The ground-state spin of Mn₇Cu₄ as an 11-site fragment of the face-centred cubic lattice

Sites 1, 2, 4, 6, 8, 10, 11 are Mn²⁺ (s = 5/2); sites 3, 5, 7, 9 are Cu²⁺ (s = 1/2). H = Σ J Sᵢ·Sⱼ over 22 bonds (model values, cm⁻¹):
J = 20 on 3–7, 5–9
J = 10 on 1–3, 1–7, 2–3, 2–5, 3–6, 3–8, 4–5, 4–9, 5–6, 5–11, 6–7, 6–9, 7–8, 7–10, 9–10, 9–11
J = 4 on 1–6, 2–6, 6–10, 6–11
Without diagonalizing, which total spin from 1/2 to 39/2 has the least energy E(S)? M is the total Sᶻ.

Bounds are rounded outwards (lower ones down, upper ones up). Differences and the percentage come from the printed bounds.

Lieb–Mattis fails on the loop 1–3–6–1, with its 3 antiferromagnetic bonds. A best collinear state turns 3, 5, 6, 7, 9 down and frustrates 3–6, 3–7, 5–6, 5–9, 6–7, 6–9, for an energy −310 + 2×60 = −190 and |M| = 21/2. A matrix-product state certifies E(21/2) ≤ −225.38. Any sector with a lower bound above that is out.

Split H − 48M into solvable pieces, whose minima add up to a lower bound. S(A) sums the spins on the sites A, and a ⊗ b → c gives the sizes of two spins and of their sum. M′ is a piece's own M:
  S₂·S(3,5) − 2M′ is least at 5/2 ⊗ 1 → 3/2: −3.5 − 2×(3/2) = −6.5; likewise S₁₀·S(7,9)
  S₃·S(2,8) − 5M′ is least at 1/2 ⊗ 5 → 9/2: −3 − 5×(9/2) = −25.5; likewise S₅·S(2,4), S₇·S(8,10) and S₉·S(4,10)
  S₃·S(1,2,6) is least at 1/2 ⊗ 15/2 → 7: −4.25; likewise S₅·S(2,6,11), S₇·S(1,6,10) and S₉·S(6,10,11)
  2 S₃·S(1,2,6,7) is least at 1/2 ⊗ 8 → 15/2: 2×(−4.5) = −9; likewise S₅·S(2,6,9,11), S₇·S(1,3,6,10) and S₉·S(5,6,10,11)
  2 S₆·S(1,2,10) − 18M′ is least at 5/2 ⊗ 15/2 → 8: 2×(−0.25) − 18×8 = −144.5; likewise S₆·S(2,10,11)
  2.5 S(1,3,7)² − 12.5M′ is least at spin 3/2: 2.5×3.75 − 12.5×(3/2) = −9.375; likewise S(5,9,11)²
  4.5 S(3,7,8)² − 22.5M′ is least at spin 3/2: 4.5×3.75 − 22.5×(3/2) = −16.875; likewise S(4,5,9)²
  S(1,3,6,7)² − 6M′ is least at spin 2: 6 − 6×2 = −6; likewise S(5,6,9,11)²
  5 S(2,6)·S(3,5) is least at 5 ⊗ 1 → 4: 5×(−6) = −30; likewise S(6,10)·S(7,9)
Bonds in several pieces get their full J: 5 + 2×2 + 1 = 10 on 1–3, 3–6; 2×2 = 4 on 1–6, 2–6; 5 + 2 + 3×1 = 10 on 2–3; 9 + 5 + 3×2 = 20 on 3–7; 9 + 1 = 10 on 3–8 (and bonds equivalent by symmetry). The pieces' fields total 18 + 12.5 + 6 = 36.5 on 1, 11; 2×18 + 2×5 + 2 = 48 on 2, 10; 22.5 + 12.5 + 6 + 5 + 2 = 48 on 3, 5, 7, 9; 22.5 + 2×5 = 32.5 on 4, 8; 2×18 + 2×6 = 48 on 6. The field missing on single spins costs at most 2×11.5×(5/2) + 2×15.5×(5/2) = 135. Subtract the squares' s(s+1) terms, 181.5. The sum is −2×6.5 − 4×25.5 − 4×4.25 − 4×9 − 2×144.5 − 2×9.375 − 2×16.875 − 2×6 − 2×30 − 135 − 181.5 = −898, so at M = S, E(S) ≥ −898 + 48S. That reaches −225.38 at S ≈ 14.01, and excludes S ≥ 29/2.

A moment bound minimizes ⟨H⟩ requiring only ⟨O†O⟩ ≥ 0 for spin polynomials O of a given degree (at degree 3, scalars and vectors on connected sites), and that S² acts as S(S+1) in the moments used. Optimality adds two facts about a sector's lowest state: ⟨[H, Sᵢ·Sⱼ×Sₖ]⟩ = 0, and ⟨[O, [H, O]]⟩ ≥ 0 for O = Σ c Sᵢ·Sⱼ. Certified bounds on E(S) (costs are for S = 21/2), with a dash where one wasn't run:
S | multiplets | degree 1 (20 moments, <0.1 s) ≥ | degree 2 (401, 0.3 s) ≥ | + optimality (401, 0.8 s) ≥ | + degree 3 (2328, 9 s) ≥ | trial ≤
1/2 | 15,812 | −264.80 | −181.60 | – | – | –
3/2 | 29,768 | −268.14 | −186.59 | – | – | –
5/2 | 40,332 | −271.68 | −191.62 | – | – | –
7/2 | 46,573 | −275.57 | −196.81 | – | – | –
9/2 | 48,310 | −279.86 | −201.90 | – | – | –
11/2 | 46,047 | −284.59 | −206.72 | – | – | –
13/2 | 40,768 | −289.91 | −211.20 | – | – | –
15/2 | 33,697 | −296.03 | −215.36 | – | – | –
17/2 | 26,058 | −302.80 | −219.23 | – | – | –
19/2 | 18,856 | −309.54 | −222.88 | −222.54 | −221.59 | −221.41
21/2 | 12,742 | −316.16 | −226.21 | −225.96 | −225.41 | −225.38
23/2 | 8004 | −322.02 | −215.42 | −214.95 | −214.07 | −214.01
25/2 | 4642 | −320.53 | −197.48 | – | – | –
27/2 | 2464 | −311.39 | −173.83 | – | – | –
The spins not listed are already excluded.

Degree 1 removes none; degree 2 removes S = 1/2 to 19/2, 23/2, 25/2 and 27/2. E(21/2) is enclosed to 0.03 cm⁻¹ (0.013% of 225.38). So the ground state has S = 21/2, as the collinear state suggests. The lowest level of another spin lies between −221.59 + 225.38 = 3.79 and −221.41 + 225.41 = 4 cm⁻¹ higher.

Uncertified mean ⟨Sᶻᵢ⟩ at M = S = 21/2 in the last relaxation (trial state in brackets): 2.34 (2.34) on {1,11}, 2.33 (2.33) on {2,10}, −0.40 (−0.40) on {3,5,7,9}, 2.40 (2.40) on {4,8}, −2.03 (−2.03) on {6}. Over all sites they add up to M, apart from rounding.